A Delsarte–Yudin test of an eigenspace embedding of the point graph of a generalized hexagon of order (1, 4) as a ground state of 1/(r² + 1) on S¹⁹

N = 42 classical particles lie on the unit sphere in ℝ²⁰, and r is the chord between two. The energy E sums 1/(r² + 1) over all 861 pairs, and E₀ is its minimum. The candidate is the vertices of the point graph of a generalized hexagon of order (1, 4), which is distance-regular with intersection array {5, 4, 4; 1, 1, 5}, projected on the eigenspace −2 of its adjacency matrix and normalized.

Bounds are rounded outwards (lower ones down, upper ones up) after allowing for numerical error, which can move even a round value. Unlike other decimals, differences from a bound (also as percentages) use its printed value, and shares of the slack are rounded so that they add up.

A vertex has 5, 20, 16 others at graph distances 1, 2, 3. The eigenvalue equation for the inner products t_i at distance i reads 5t₁ = −2, 1 + 4t₂ = −2t₁, t₁ + 4t₃ = −2t₂, so they are −2/5, −1/20, 1/8. Their squares sum to 21/10 over all vertices, which confirms the dimension 42/(21/10) = 20.

With t = x·y = 1 − r²/2, a pair has f(t) = 1/(3 − 2t). The zonal polynomials of S¹⁹ are P₁ = t, P₂ = (20t² − 1)/19, P₃ = (22t³ − 3t)/19, P₄ = (176t⁴ − 44t² + 1)/133, P₅ = (208t⁵ − 80t³ + 5t)/133, … Decimals are calculated from unrounded values, and then rounded.
t | partners n | f | P₂ | P₃ | P₄ | P₅
−2/5 | 5 | 5/19 | 11/95 | −26/2375 | −137/11875 | 442/59375
−1/20 | 20 | 10/31 | −1/20 | 31/4000 | 67/10000 | −361/200000
1/8 | 16 | 4/11 | −11/304 | −85/4864 | 13/4864 | 139/38912
So E/N = ½ Σ n f = 88021/12958. The candidate's structure factors S_k = 1 + Σ n P_k are S₁ = 0, S₂ = 0, S₃ = 6237/7600, S₄ = 1701/1520, S₅ = 1.0583, so it's a 2-design. Any configuration's S_k are sums of squares, and for h = Σ c_k P_k,
2E/N = 42c₀ − h(1) + Σ n (f − h) + Σ_(k≥1) c_k S_k.
A bound needs h ≤ f and c₁, c₂, … ≥ 0.

Interpolating f at its own −2/5, −2/5, −1/20, −1/20, 1/8, 1/8 gives Newton coefficients 5/19, 50/361, 1000/11191, 20000/346921, 0.0419273, 0.0304926, and h = 0.341188 + 0.236632 P₁ + 0.156315 P₂ + 0.0959297 P₃ + 0.0495418 P₄ + 0.0194977 P₅. It proves E₀/N ≥ 6.7153, and misses the candidate by (c₃S₃ + c₄S₄ + c₅S₅)/2 ≈ 0.077.

In an ideal 3-design, the 41 partners would have Σt = −1, Σt² = 11/10, Σt³ = −1. Gauss quadrature puts them at the roots of 210t² + 190t − 1, that is at −0.91, 0.0052, with weights 1.33, 39.67. Let h touch f nearby. The divided differences of f at −6/7, −6/7, 0, 0 are
order 0: 7/33, 7/33, 1/3, 1/3
order 1: 98/1089, 14/99, 2/9
order 2: 196/3267, 28/297
order 3: 392/9801
Newton's products expand as
t + 6/7 = 6/7 + P₁
(t + 6/7)² = 769/980 + (12/7) P₁ + (19/20) P₂
(t + 6/7)²t = 3/35 + (939/1078) P₁ + (57/35) P₂ + (19/22) P₃
So h = 370/1089 + (8182/35937) P₁ + (133/1089) P₂ + (3724/107811) P₃. The slack f − h = (392/9801)(t + 6/7)²t²/(3/2 − t) is nonnegative on [−1, 1). Hence E₀/N ≥ (42c₀ − h(1))/2 = (42 × 370/1089 − 7097/9801)/2, and
6.7729 ≤ E₀/N ≤ 6.7928.

These bounds differ by 0.0199, which is 9.8% of the 0.203 saved over random positions. Of the slack, 8.9% comes from t = −2/5, 2.1% from t = −1/20, 17.6% from t = 1/8 and 71.4% from S₃. The candidate is not a ground state: numerical descent reaches a verified E/N ≤ 6.7741, which is below the candidate's E/N by 0.0187, or 94% of the gap. So 6.7729 ≤ E₀/N ≤ 6.7741.

Lower degrees give 6.723 (degree 1, contacts at −0.024) and 6.771 (degree 2, contacts at −1, 0.003).